Temple and Lehmann bounds for a Coulomb potential with a Gaussian core in the s wave

In the continuum in three dimensions, H = −½∇² + V(r) in atomic units, with V(r) = −1/r + 10e^(−0.25r²). Bound the lowest level E with ℓ = 0, using N-term polynomials in r times r e^(−0.09r) or in r² times r e^(−0.005r²) as reduced radial functions. Errors are relative to the binding energy.

Bounds are rounded outwards (lower ones down, upper ones up), and Temple's parameter ρ is rounded down. Errors and the gap come from the printed numbers.

Temple's bound, E ≥ ⟨H⟩ − σ²/(ρ − ⟨H⟩) with σ² = ⟨H²⟩ − ⟨H⟩², follows from (H − E)(H − ρ) ≥ 0. It needs a ρ above ⟨H⟩ and no higher than the rest of this sector's spectrum. Interval arithmetic shows V ≥ −0.05148 − 0.00047658/sinh²(0.13r) − 0.199944745 sech²(0.13r). That Pöschl–Teller potential, a constant plus ½[α²s(s − 1)/sinh²(αr) − α²b(b + 1) sech²(αr)] with α = 0.13, s = 0.94 and b = 4.39, adds ½[−α²(b − s − 2n)²] to that constant for n nodes. It therefore has its second level at −0.05148 + ½[−(0.13·1.45)²] ≈ −0.06925, so take ρ = −0.07. For reference, node counting gives −0.09455 < E < −0.09454. The tables give the N-term Ritz upper bound, that state's variance and Temple bound, and Lehmann's lower bound. Brackets give errors from the middle of the node count's interval.

For u = r e^(−0.09r), Hu/u = −0.91/r − 0.00405 + 10e^(−0.25r²). ⟨1/r⟩ = 0.09 and ⟨e^(−0.25r²)⟩ ≈ 0.00698524, so ⟨H⟩ ≈ −0.0160976. The square is 0.8281/r² + 0.007371/r + 0.0000164025 − 18.2e^(−0.25r²)/r − 0.081e^(−0.25r²) + 100e^(−0.5r²), so ⟨H²⟩ ≈ 0.01342 + 0.00066 + 0.00002 − 0.07819 − 0.00057 + 0.27620 ≈ 0.21154 and σ² ≈ 0.2113. As ⟨H⟩ isn't below ρ, there is no lower bound yet.
With u normalized and ru added, the matrices of 1, H and H² are S ≈ [[1, 16.6667], [16.6667, 370.37]], H ≈ [[−0.0160976, −0.830796], [−0.830796, −15.8004]] and G ≈ [[0.211541, 0.343417], [0.343417, 1.33103]]. From the unrounded entries, Ritz's equation is λ² − 0.0640522λ − 0.00470744 ≈ 0.
N | Ritz | its σ² | its Temple bound | Lehmann
1 | −0.0160 (83%) | 0.211 | none | none
2 | −0.0436 (54%) | 0.0115 | none | none
3 | −0.0572 (39%) | 0.00549 | none | none
4 | −0.0677 (28%) | 0.00500 | none | none
6 | −0.07989 (16%) | 0.01809 | −1.91 (1920%) | −1.45 (1430%)
8 | −0.08188 (13%) | 0.0325 | −2.82 (2880%) | −1.055 (1020%)
At N = 8 (2.3 s), the Ritz state's innermost 1% of probability carries 98% of σ², and its outermost 1% carries under 1%.

For u = r e^(−0.005r²), Hu/u = −1/r + 0.015 − 0.00005r² + 10e^(−0.25r²). ⟨1/r⟩ = 0.2/√π ≈ 0.1128379, ⟨r²⟩ = 150 and ⟨e^(−0.25r²)⟩ = √26/676 ≈ 0.007542928, so ⟨H⟩ ≈ −0.0299086. The square is 1/r² − 0.03/r + 0.000225 + 0.0001r − 0.0000015r² + 0.0000000025r⁴ − 20e^(−0.25r²)/r + 0.3e^(−0.25r²) − 0.001r²e^(−0.25r²) + 100e^(−0.5r²), so ⟨H²⟩ ≈ 0.02000 − 0.00339 + 0.00023 + 0.00113 − 0.00023 + 0.00009 − 0.08680 + 0.00226 − 0.00004 + 0.27456 ≈ 0.2078 and σ² ≈ 0.2069. As ⟨H⟩ isn't below ρ, there is no lower bound yet.
Adding r²u gives S ≈ [[1, 150], [150, 37500]], H ≈ [[−0.0299086, −10.4736], [−10.4736, −2046.32]] and G ≈ [[0.207823, 1.26407], [1.26407, 130.015]]. From the unrounded entries, Ritz's equation is λ² + 0.00172073λ − 0.00323293 ≈ 0.
N | Ritz | its σ² | its Temple bound | Lehmann
1 | −0.0299 (68%) | 0.207 | none | none
2 | −0.0577 (39%) | 0.0159 | none | none
3 | −0.0643 (32%) | 0.0114 | none | none
4 | −0.0699 (26%) | 0.00838 | none | none
6 | −0.07812 (17%) | 0.00500 | −0.694 (634%) | −0.272 (188%)
8 | −0.08369 (11%) | 0.00334 | −0.328 (247%) | −0.205 (117%)
At N = 8 (0.1 s), the Ritz state's innermost 1% of probability carries 63% of σ², and its outermost 1% carries 4%. The node count's ρ = −0.045 would take Lehmann's bound to −0.0976 (3.2%).

With ρ = −0.07, the tables give at best −0.205 ≤ E ≤ −0.08369, a gap of 128%.